Delsarte–Yudin bounds for 67 particles on the sphere S² with the softened repulsion 1/(r² + 0.2)²

N = 67 classical particles lie on the unit sphere in ℝ³, and r is the chord between two. The energy E sums 1/(r² + 0.2)² over all 2211 pairs, and E₀ is its minimum.

Bounds are rounded outwards (lower ones down, upper ones up). Gaps come from the printed bounds.

With t = x·y = 1 − r²/2, a pair has f(t) = 1/(2.2 − 2t)². The zonal polynomials of S² are P₁ = t, P₂ = (3t² − 1)/2, P₃ = (5t³ − 3t)/2, P₄ = (35t⁴ − 30t² + 3)/8, P₅ = (63t⁵ − 70t³ + 15t)/8, P₆ = (231t⁶ − 315t⁴ + 105t² − 5)/16, … By the addition theorem, each structure factor S_k = 1 + (2/67) Σ_pairs P_k(t) is a sum of squares. For h = Σ c_k P_k,
E = 2244.5 c₀ − 33.5 h(1) + Σ_pairs (f − h) + 33.5 Σ_(k≥1) c_k S_k,
so E₀ ≥ 2244.5 c₀ − 33.5 h(1) if h ≤ f and c₁, c₂, … ≥ 0.

Where should h touch f? The uniform moments are ⟨t^j⟩ = 0, 1/3, 0, 1/5, 0, 1/7, 0, 1/9, 0, … If S₁ to S_m vanished, a particle's 66 partners would have Σ t^j = 67⟨t^j⟩ − 1 = −1, 64/3, −1, 62/5, −1, 60/7, −1, 58/9, −1, … up to j = m. Rule m, the Gauss or Radau quadrature for these sums, puts w partners at each root t of a polynomial. As f's derivatives are nonnegative, its Hermite interpolant there is an h ≤ f. Each has c_k ≥ 0, and proves E₀ ≥ 33.5 Σ w f. The last column is the rule's own 1 + Σ w P_(m+1)(t), which no real configuration can make negative. The table skips some m, and its entries are calculated from the unrounded t and w.
m | polynomial | t (w) | f(t) | lower bound | S_(m+1)
1 | 66t + 1 | −0.015 (66) | 0.2010 | 444 | −32
2 | (t + 1)(195t − 61) | −1 (16.49), 0.313 (49.51) | 0.05669, 0.4035 | 700 | −35
3 | 189t² + 6t − 61 | −0.584 (32.96), 0.552 (33.04) | 0.08814, 0.8339 | 1020 | −24
4 | (t + 1)(305t² − 110t − 61) | −1 (7.32), −0.302 (33.76), 0.663 (24.92) | 0.05669, 0.1272, 1.306 | 1248 | −25
5 | 290t³ + 15t² − 168t − 3 | −0.779 (18.28), −0.018 (29.26), 0.745 (18.47) | 0.07083, 0.2001, 1.981 | 1465 | −19
7 | 1785t⁴ + 140t³ − 1470t² − 60t + 141 | −0.864 (11.41), −0.354 (21.39), 0.312 (21.43), 0.827 (11.77) | 0.06481, 0.1183, 0.4031, 3.353 | 1720 | −16
10 | (t + 1)(8547t⁵ − 2625t⁴ − 7770t³ + 1750t² + 1295t − 125) | −1 (1.8), −0.809 (10.38), −0.410 (15.77), 0.090 (16.96), 0.558 (13.73), 0.878 (7.37) | 0.05669, 0.06860, 0.1097, 0.2451, 0.8518, 5.057 | 1864.6 | −12
13 | degree 7 | −0.954 (3.96), −0.763 (8.6), −0.454 (11.84), −0.075 (13.2), 0.313 (12.49), 0.652 (9.93), 0.892 (5.97) | 0.05929, 0.07200, 0.1035, 0.1810, 0.4038, 1.246, 5.787 | 1890.79 | −2.5
14 | degree 8 | −1 (0.79), −0.914 (4.87), …, 0.325 (12.09), 0.655 (9.75), 0.892 (5.93) | 0.05669, 0.06166, …, 0.4166, 1.265, 5.806 | 1891.19 | 7.1
At m = 15, the rule has a root outside (−1, 1). Rule 14 has S₁₆ = 13, S₁₇ = −7.4, S₁₈ = −1.6, S₁₉ = 0.74, S₂₀ = −0.34.

For an explicit h of degree 5, round the nodes to −0.8, −0.8, 0, 0, 0.7, 0.7 (doubled where h is tangent). Calculated unrounded and shown to 4 decimals, f's divided differences are
order 0: 0.0693, 0.0693, 0.2066, 0.2066, 1.5625, 1.5625
order 1: 0.0729, 0.1717, 0.3757, 1.937, 7.8125
order 2: 0.1235, 0.2549, 2.2305, 8.3936
order 3: 0.1643, 1.317, 8.8045
order 4: 0.7685, 4.9916
order 5: 2.8154
h = 0.0693 + 0.0729(t + 0.8) + 0.1235(t + 0.8)² + 0.1643(t + 0.8)²t + 0.7685(t + 0.8)²t² + 2.8154(t + 0.8)²t²(t − 0.7)
= 0.2066 + 0.3757t − 0.3831t² + 0.0424t³ + 3.3024t⁴ + 2.8154t⁵
= 0.7394 + 1.6077 P₁ + 1.6317 P₂ + 1.2683 P₃ + 0.7548 P₄ + 0.3575 P₅.
Here f − h = (t + 0.8)²t²(t − 0.7)² f⁽⁶⁾(ξ)/720 ≥ 0, h(1) = 6.3594 and E₀ ≥ 1446.

Rule 14 violates S₁₇ ≥ 0. Linear programs go further, with h ≤ f proved in interval arithmetic.
degree | k > 14 held at S_k ≈ 0 | nearest shells t (w) with w ≥ 0.01, uncertified | lower bound | next S_k ≤ −0.002 (k ≤ 38) | seconds
17 | 17 | 0.328 (11.98), 0.656 (9.71), 0.893 (5.93) | 1891.24 | S₁₈ = −8.7 | 0.07
18 | 17, 18 | 0.335 (11.58), 0.657 (9.63), 0.893 (5.92) | 1891.32 | S₁₉ = −8.2 | 0.06
19 | 17, 18, 19 | 0.36 (9.64), 0.66 (9.43), 0.893 (5.9) | 1891.46 | S₂₀ = −5.1 | 0.07
20 | 17, 18, 19, 20 | 0.403 (6.3), 0.662 (9.19), 0.893 (5.88) | 1891.57 | S₂₁ = −6.3 | 0.09
38 | 17, 18, 19, 20, 21, 22, 23, 24, 25, 29, 30, 34, 35, 36, 37, 38 | 0.604 (5.51), 0.697 (4.89), 0.894 (5.77) | 1892.19 | – | 0.1

The best of 1000 numerical descents has, numerically, the point group D5, 8 kinds of site and the Delaunay coordinations 5 (×12), 6 (×55), with t from −1 to 0.909. Its verified energy gives 1892.19 ≤ E₀ ≤ 1894.42. Random positions average 2632.1, so the correlation energy (the amount that the upper bound saves) is 737.7. Relative to the correlation energy, the gap is 197% at degree 1, 162% at 2, 119% at 3, 88% at 4, 58% at 5, 24% at 7, 4.0% at 10, 0.49% at 13, 0.44% at 14, 0.43% at 17, 0.42% at 18, 0.40% at 19, 0.39% at 20 and 0.30% at 38.

Of the remaining gap of 2.23, Σ (f − h) supplies 48.8% (all shares are uncertified, and from unrounded values). Here the trial's pairs are assigned to the relaxed optimum's nearest shell in t, for the first 7 of 15:
r | partners, relaxed | partners, trial | share of gap
0.461 | 5.77 | 5.82 | 34.7%
0.778 | 4.89 | 5.22 | 1.9%
0.890 | 5.51 | 5.52 | 0.1%
1.085 | 0.69 | 1.49 | under 0.1%
1.152 | 7.84 | 6.12 | under 0.1%
1.262 | 4.43 | 5.67 | under 0.1%
1.409 | 2.77 | 1.79 | under 0.1%
The S_k supply 51.2%, with 27.2% from those that the next table leaves out. Forbidding P_k at degree 38 adds the last column to the relative gap. A 0 means zero within the solvers' tolerance.
k | c_k | relaxed S_k | trial S_k | share of gap | loss
1 | 2.61 | 0 | 0 | 0% | 231%
2 | 3.14 | 0 | 6.1×10⁻⁶ | under 0.1% | 184%
10 | 0.282 | 0 | 0.018 | 7.7% | 5.9%
12 | 0.0637 | 0 | 0.011 | 1.1% | 1.3%
13 | 0.0228 | 0 | 0.00045 | under 0.1% | 0.38%
14 | 0 | 1.0 | 3.0 | 0% | 0
15 | 0 | 9.6 | 6.9 | 0% | 0
16 | 0 | 2.3 | 1.9 | 0% | 0
17 | 0.00893 | 0 | 0.088 | 1.2% | 0.085%
18 | 0.0100 | 0 | 0.53 | 8.1% | 0.071%
19 | 0.0146 | 0 | 0.27 | 5.9% | 0.075%

No slack term can exceed the gap, so a ground state has every r ≥ 0.2 (by interval bounds on the last f − h; the trial's least is 0.427) and S₁ ≤ 2.23/(33.5c₁) ≤ 0.026, or |Σx| ≤ 1.4.